OHe⁹⁺ at a bond length of 1, lowest π state: a lower bound from the local energy, built term by term

An electron moves around two fixed nuclei on the z axis: A, of charge 8, at z = −0.5, and B, of charge 2, at z = 0.5. Its distances are a from A and b from B. E is the lowest level with angular momentum 1 about the z axis. In atomic units, without the constant Coulomb energy between A and B,
  H = −∇²/2 + V, with V = −8/a − 2/b.
A large variational calculation gives E ≈ −9.85853 (computed), and the continuum for this symmetry starts at 0. The task is to prove a lower bound without a basis set.

Use the prolate spheroidal coordinates λ = a + b and μ = a − b, and let p = λ² − μ², so that λ ≥ 1, −1 ≤ μ ≤ 1 and V = 12μ/p − 20λ/p. The lowest state is unique and has no nodes beyond those that its symmetry forces, so it is χ times a function of λ and μ, where χ = x + iy. As ∇²χ = 0, ∇²(χf) = χΔf, where Δf = ∇²f + 2∇χ·∇f/χ. Then
  |∇λ|² = 4(λ² − 1)/p, |∇μ|² = 4(1 − μ²)/p, ∇λ·∇μ = 0, Δλ = 16λ/p, Δμ = −16μ/p.

The local energy of φ = χ exp(−S) is
  W = Hφ/φ = V + ΔS/2 − |∇S|²/2.
For any state ψ of this form, integration by parts gives ⟨ψ|H − W|ψ⟩ = ∫|∇ψ − ψ∇φ/φ|²/2 ≥ 0, so E ≥ inf W (Barta's inequality). Here S must be finite inside the region. It may have cusps, but no kink across a surface, which would add a delta function to W. W is concave in the coefficients of S, so optimizing them is a convex problem with one constraint for each configuration, and only a few constraints are active. Adding a multiple of f to S changes W at the rate Δf/2 − ∇S·∇f. It can raise the best bound by at most its coefficient times the sum of these rates, weighted by the active constraints' Lagrange multipliers. Limits are for ε → 0⁺. Where W diverges, the constraint is that its leading coefficient is not negative, and the rates are those of that coefficient. The rates use the printed coefficients. Multipliers and optimized values are only computed. The multipliers add up to 1, apart from those where W diverges, and negligible ones are left out. “Proved” means that W ≥ the bound, with its denominators cleared, was verified rigorously for all configurations by Bernstein subdivision. Proved bounds are rounded down, and the gaps and their percentages come from the bounds and E as printed.

Start with S = αλ + βμ, for which
  W = −2α²(λ² − 1)/p − 2β²(1 − μ²)/p + 4(2α − 5)λ/p + 4(3 − 2β)μ/p.
With β = 1.5 and α = 2.5, E ≥ −12.5 is proved, which leaves a gap of 2.6 to the computed E.
At the optimum, the active constraints are:
  (1) λ = 3, μ = 1 (on the axis, 1.0 from B): W = −2α² + 3α − β − 6, multiplier 1
  (2) λ = 1, μ = ε − 1 (at A): εW → 4α + 4β − 16, multiplier 1
  (3) λ = 1 + ε, μ = 1 (at B): εW → 4α − 4β − 4, multiplier 0.75
Constraint (1) lies on μ = 1, where
  W = −2α² + 4(3 − 2β)/(λ² − 1) + 4(2α − 5)λ/(λ² − 1).

Each new term comes from a scan of simple ones, with constants sized from the variational wave function. Every candidate in turn is added, with all the coefficients roughly optimized, and one is picked by how much of the gap it closes, with a penalty for a long Δf. The other candidates shown are sampled afterwards, favouring those that gain, but leaving out any that beat it or nearly tie. Pairs of the candidates shown are tried too, though some may be skipped. A pair is kept only if it looks clearly better than those tried that include the term picked and have no tiny coefficient. The search also tries dropping a term that it added earlier, or changing any constant in it. These tries are reported only when they are adopted.

Round 1. About 30 candidates are tried for a term γf, including these:
  f = μ²/λ, Δf = 8(1/λ − μ²/λ³ − 6μ²/λ)/p.
  f = μ²/(1 + μ²), Δf = (8(1 − 5μ²)/(1 + μ²) + 8(9μ⁴ − 5μ²)/(1 + μ²)² + 32(μ⁴ − μ⁶)/(1 + μ²)³)/p.
  f = ln(1.5 − μ), Δf = (16μ/(1.5 − μ) − 4(1 − μ²)/(1.5 − μ)²)/p.
  f = μ²/(0.3 + μ²), Δf = (8(1 − 5μ²)/(0.3 + μ²) + 8(9μ⁴ − 5μ²)/(0.3 + μ²)² + 32(μ⁴ − μ⁶)/(0.3 + μ²)³)/p.
With all the coefficients optimized again:
  f | rates at (1), (2), (3) | weighted sum | best γ | bound
  μ²/λ | 0.26, −12, −12 | −21 | −0.38 | −10.36
  μ²/(1 + μ²) | −0.5, −2, −2 | −4 | −0.66 | −10.46
  ln(1.5 − μ) | 2, −1.6, 8 | 6.4 | 0.86 | −9.92
  μ²/(0.3 + μ²) | −0.36, −1.4, −1.4 | −2.8 | −0.40 | −11.57
Keep ln(1.5 − μ), so that S = αλ + βμ + γ ln(1.5 − μ).
With γ = 0.86, β = 2.27 and α = 2.12, E ≥ −9.927 is proved, which leaves a gap of 0.068.
At the optimum, the active constraints are:
  (1) λ = 1.58, μ = −0.72 (0.43 from A): multiplier 0.72
  (2) λ = 1.58, μ = 0.02 (0.78 from B): multiplier 0.28

Round 2. About 25 candidates are tried for a term δf, including these:
  f = μ⁴, Δf = 16(3μ² − 7μ⁴)/p.
  f = μ/λ, Δf = −8(μ/λ³ + 3μ/λ)/p.
  f = 1/(1.5 − μ), Δf = (8(1 − μ²)/(1.5 − μ)³ − 16μ/(1.5 − μ)²)/p.
  f = λ/(2 + λ), Δf = (16λ/(2 + λ) + 8(1 − 3λ²)/(2 + λ)² + 8(λ³ − λ)/(2 + λ)³)/p.
  f = λ/(5 + λ), Δf = (16λ/(5 + λ) + 8(1 − 3λ²)/(5 + λ)² + 8(λ³ − λ)/(5 + λ)³)/p.
  f = 1/λ², Δf = −8(3/λ⁴ + 1/λ²)/p.
With all the coefficients optimized again:
  f | rates at (1), (2) | weighted sum | best δ | bound
  μ⁴ | 1.4, 0.0038 | 1.0 | no gain (meaning under about 1% of what is left to gain)
  μ/λ | 0.12, −1.7 | −0.39 | −0.034 | −9.915
  1/(1.5 − μ) | 0.308, −0.770 | 0.0062 | no gain
  λ/(2 + λ) | −0.14, −0.11 | −0.13 | −0.51 | −9.861
  λ/(5 + λ) | −0.056, −0.044 | −0.053 | −0.89 | −9.881
  1/λ² | 1.5, 1.2 | 1.4 | 0.024 | −9.893
Keep λ/(2 + λ), so that S = αλ + βμ + γ ln(1.5 − μ) + δλ/(2 + λ).
With δ = −0.514, γ = 0.85, β = 2.2611 and α = 2.19415, E ≥ −9.8615 is proved, which leaves a gap of 0.0030.
At the optimum, the active constraints are:
  (1) λ = 2.1, μ = 0 (in the midplane): multiplier 0.505
  (2) λ = 1.3, μ = −0.72 (0.29 from A): multiplier 0.42
  (3) λ = 2.1, μ = −0.7 (0.70 from A): multiplier 0.07
  (4) λ = 1.3, μ = 0 (in the midplane): multiplier 0.005

Round 3. About 20 candidates are tried for a term ηf, including these:
  f = λμ, Δf = 0.
  f = λ/(0.5 + λ), Δf = (16λ/(0.5 + λ) + 8(1 − 3λ²)/(0.5 + λ)² + 8(λ³ − λ)/(0.5 + λ)³)/p.
  f = μ²/(0.1 + μ²), Δf = (8(1 − 5μ²)/(0.1 + μ²) + 8(9μ⁴ − 5μ²)/(0.1 + μ²)² + 32(μ⁴ − μ⁶)/(0.1 + μ²)³)/p.
  f = μ⁴/λ², Δf = 24(2μ²/λ² − μ⁴/λ⁴ − 5μ⁴/λ²)/p.
  f = ln(3 + λ + μ), Δf = (16(λ − μ)/(3 + λ + μ) + 4(μ² − λ²)/(3 + λ + μ)²)/p.
  f = 1/(1.5 − μ).
With all the coefficients optimized again:
  f | rates at (1), (2), (3), (4) | weighted sum | best η | bound
  λμ | −3.2, −0.45, 3.1, −5.2 | −1.6 | no gain
  λ/(0.5 + λ) | −0.294, 0.405, −0.331, 0.280 | −0.00014 | no gain
  μ²/(0.1 + μ²) | 9.1, −1.7, −0.53, 24 | 4.0 | 0.000058 | −9.86125
  μ⁴/λ² | 0, 1.1, 0.50, 0 | 0.50 | 0.00020 | −9.86126
  ln(3 + λ + μ) | −0.925, 1.45, −0.713, −0.407 | 0.090 | no gain
  1/(1.5 − μ) | −0.41, 0.52, 0.14, −1.1 | 0.016 | 0.062 | −9.86111
Keep 1/(1.5 − μ), so that S = αλ + βμ + γ ln(1.5 − μ) + δλ/(2 + λ) + η/(1.5 − μ).
With η = 0.06, δ = −0.514, γ = 0.905, β = 2.274 and α = 2.1941, E ≥ −9.8613 is proved, which leaves a gap of 0.0028.
At the optimum, the active constraints are:
  (1) λ = 1.3, μ = −0.69 (0.31 from A): multiplier 0.42
  (2) λ = 2.11, μ = 0.15 (0.98 from B): multiplier 0.32
  (3) λ = 2.11, μ = −0.69 (0.71 from A): multiplier 0.24
  (4) λ = 1.3, μ = 0.2 (0.55 from B): multiplier 0.02

Round 4. About 19 candidates are tried for a term ζf, including these:
  f = 1/λ².
  f = μ⁴.
  f = λμ.
  f = ln(3 + λ + μ).
  f = μ²/(1 + μ²).
  f = 1/λ, Δf = −8(1/λ³ + 1/λ)/p.
With all the coefficients optimized again:
  f | rates at (1), (2), (3), (4) | weighted sum | best ζ | bound
  1/λ² | −1.1, 1.1, 1.2, −0.78 | 0.16 | 0.00025 | −9.86109
  μ⁴ | 3.2, 0.096, 0.98, 0.41 | 1.6 | 0.00087 | −9.86001
  λμ | −0.91, −4.0, 3.0, −5.6 | −1.1 | no gain
  ln(3 + λ + μ) | 1.26, −0.938, −0.727, −0.528 | 0.044 | no gain
  μ²/(1 + μ²) | −1.1, 0.28, −0.32, 0.073 | −0.45 | −0.0055 | −9.85945
  1/λ | −1.21, 0.970, 1.08, −0.890 | 0.044 | no gain
Keep μ²/(1 + μ²), so that S = αλ + βμ + γ ln(1.5 − μ) + δλ/(2 + λ) + η/(1.5 − μ) + ζμ²/(1 + μ²).
With ζ = −0.0055, η = 0.19, δ = −0.514, γ = 1.019, β = 2.29592 and α = 2.19384, E ≥ −9.85948 is proved, which leaves a gap of 0.00095.

In all, S = 2.19384λ + 2.29592μ + 1.019 ln(1.5 − μ) − 0.514λ/(2 + λ) + 0.19/(1.5 − μ) − 0.0055μ²/(1 + μ²)
gives E ≥ −9.85948. The gap is 0.036% of the first one, and 0.0096% of the binding energy. Optimized, all the terms give −9.85945, and leaving out one that was added earlier would give:
  without ln(1.5 − μ): −9.8731
  without λ/(2 + λ): −9.923
  without 1/(1.5 − μ): −9.8613